Temple's bound for H₉⁸⁺ as a piece of the square lattice

Nuclei 1–9, each of charge 1, are fixed in the xy plane at (0,0), (1,0), (1,1), (1,2), (2,1), (3,0), (3,1), (3,2) and (4,0), in units of 1.2. An electron in ℝ³, at distances r₁, …, r₉ from them, has H = −½Δ − 1/r₁ − … − 1/r₉ in atomic units. We enclose its ground energy E from a trial function's mean ⟨H⟩ and variance σ².

Bounds are rounded outwards (lower ones down, upper ones up), and gaps come from the printed numbers. Each basis's ⟨H⟩ and Eckart's numerator are rounded up, and ρ and Eckart's denominator down.

The point group C₂v makes the sites within {1,9}, {2,6}, {3,7} and {4,8} equivalent. The distances, which the sums use unrounded, are
site | to 1,9 | to 2,6 | to 3,7 | to 4,8 | to 5 | others' charge/distance, summed | ⟨H⟩ in its 1s orbital
1 | 4.8 | 1.2, 3.6 | 1.70, 3.79 | 2.68, 4.33 | 2.68 | 3.15 | −3.41
2 | 1.2, 3.6 | 2.4 | 1.2, 2.68 | 2.4, 3.39 | 1.70 | 4.03 | −4.12
3 | 1.70, 3.79 | 1.2, 2.68 | 2.4 | 1.2, 2.68 | 1.2 | 4.51 | −4.44
4 | 2.68, 4.33 | 2.4, 3.39 | 1.2, 2.68 | 2.4 | 1.70 | 3.53 | −3.77
5 | 2.68 (×2) | 1.70 (×2) | 1.2 (×2) | 1.70 (×2) | – | 4.77 | −4.71

The ground state has no node, so the group leaves it unchanged, and all trial functions below are invariant too. If ρ is at most the next level of that symmetry, then ⟨(H−E)(H−ρ)⟩ ≥ 0, so E ≥ ⟨H⟩ − σ²/(ρ − ⟨H⟩) once ⟨H⟩ < ρ. Birman–Schwinger with N Sturmian shells on each of the 9 sites and a bounded tail certifies these floors under the first three such levels:
N | lowest | second | third | time
2 | −7.24 | −6.93 | −6.74 | 30 ms
4 | −5.42 | −4.48 | −4.11 | 40 ms
6 | −5.26 | −4.15 | −3.76 | 0.1 s
8 | −5.23 | −4.10 | −3.70 | 0.5 s
11 | −5.221 | −4.085 | −3.681 | 4.5 s
So take ρ = −4.09.

As a first trial function u, add up
e^(−2rᵢ²) for i = 1,9;
−e^(−0.25rᵢ²) + 3e^(−2rᵢ²) for i = 2,6;
6e^(−2rᵢ²) for i = 3,7;
−e^(−0.25rᵢ²) + 2e^(−2rᵢ²) for i = 4,8;
4e^(−0.25r₅²) + 10e^(−2r₅²).
With T = −½Δ and V = T − H, normalized u has ⟨T⟩ = 1.419, ⟨V⟩ = 6.435, ‖Tu‖² = 4.947, 2⟨Tu,Vu⟩ = 21.992 and ⟨V²⟩ = 44.138. So ⟨H⟩ is in [−5.017, −5.016] and σ² = ‖Hu‖² − ⟨H⟩² ≈ 4.947 − 21.992 + 44.138 − 25.163, from unrounded integrals, is at most 1.93, which gives E ≥ −5.017 − 1.93/0.926 ≥ −7.11.

Now give each site Gaussians with exponents 0.05×2.5ʲ, j = 0–31 for s, 1–10 for p, 1–6 for d and 2–4 for f, and keep their combinations of that symmetry; the interval integrals take 76 s. Temple uses the Ritz vector, and Lehmann's bound is Temple's maximized over the basis, which grows in j or in angular momentum, whichever gives the smaller σ². The split is the percentage of σ² within 0.08 of a site, from 0.08 to 0.8, and beyond 0.8 (uncertified).
basis | size | ⟨H⟩ | σ² ≤ | split | Temple | Lehmann | its gap/(−E)
s, j≤3 | 20 | −5.142 | 1.06 | 36/53/11 | −6.15 | −6.07 | 18%
s, j≤6 | 35 | −5.206 | 0.498 | 76/20/4 | −5.66 | −5.62 | 7.9%
s, j≤10 | 55 | −5.207 | 0.147 | 54/34/12 | −5.34 | −5.33 | 2.4%
s, j≤15 | 80 | −5.2078 | 0.0780 | 15/63/22 | −5.278 | −5.267 | 1.1%
sp, j≤15 | 170 | −5.2161 | 0.0181 | 53/32/15 | −5.233 | −5.230 | 0.27%
spd, j≤15 | 254 | −5.21682 | 0.00867 | 98/1/1 | −5.2246 | −5.2244 | 0.15%
spd, j≤20 | 279 | −5.216823 | 0.00107 | 81/13/6 | −5.21778 | −5.21772 | 0.017%
spd, j≤25 | 304 | −5.216823 | 0.000312 | 36/43/21 | −5.21710 | −5.21705 | 0.0044%
spdf, j≤25 | 358 | −5.216829 | 0.000153 | 60/28/12 | −5.21697 | −5.21696 | 0.0025%
spdf, j≤31 | 388 | −5.2168296 | 7.05×10⁻⁵ | 14/59/27 | −5.216893 | −5.216884 | 0.0010%
In the last row Temple's bound is 7.05×10⁻⁵/1.13 ≈ 6.2×10⁻⁵ under ⟨H⟩, and beats the Sturmian floor −5.221.

Raising the top exponent from 46566 to 4.5×10⁶ divides σ² by 8.1 and lifts Temple's bound by 0.0068, while the unrounded ⟨H⟩ moves by 7×10⁻⁹. A missing cusp costs variance in proportion to (charge × ψ)² at the site. The best ψ has |ψ| = 0.063 at {1,9}, |ψ| = 0.24 at {2,6}, |ψ| = 0.44 at {3,7}, |ψ| = 0.16 at {4,8} and |ψ| = 0.67 at {5}, which, counting every site, predicts shares of 1%, 11%, 38%, 5% and 45% (rounded to total 100%); within 0.08 of the sites, the row spd, j≤15 has 1%, 11%, 39%, 5% and 44%.

Leaving out some of the 388 functions moves the two unrounded bounds as follows:
left out | ⟨H⟩ rises by | Lehmann falls by
j>10 | 6.4×10⁻⁶ | 0.070
exponents up to 0.125 | 1.3×10⁻⁶ | 7.2×10⁻⁶
p | 0.00033 | 0.0067
d | 0.00025 | 0.0032
f | 6.1×10⁻⁶ | 9.0×10⁻⁵
those on {1,9} | 0.00029 | 0.00076
those on {2,6} | 0.0037 | 0.0040
those on {3,7} | 0.015 | 0.22
those on {4,8} | 0.0016 | 0.0035
those on {5} | 0.016 | 0.061

The second level's floor from N = 2, −6.93, is under E itself and can't serve as ρ. With ρ = −4.48 from N = 4, Temple's last gap would be 9.6×10⁻⁵ in place of 6.2×10⁻⁵. Ignoring symmetry, ρ couldn't exceed the first excited level, about −4.620 (uncertified), which would widen the gap at least 1.8-fold. Lehmann's method with two levels under ρ = −3.69 gives E ≥ −5.216870. Its floor for the second level of this symmetry, with the second Ritz value, puts that level in [−4.07918, −4.07902], which is [1.13764, 1.13785] above E. By Eckart's inequality, at most (⟨H⟩ − E)/(ρ − E) ≤ 4.1×10⁻⁵/1.12 ≤ 3.7×10⁻⁵ of the last Ritz vector's squared norm lies outside the true state. Altogether −5.21687 ≤ E ≤ −5.2168296.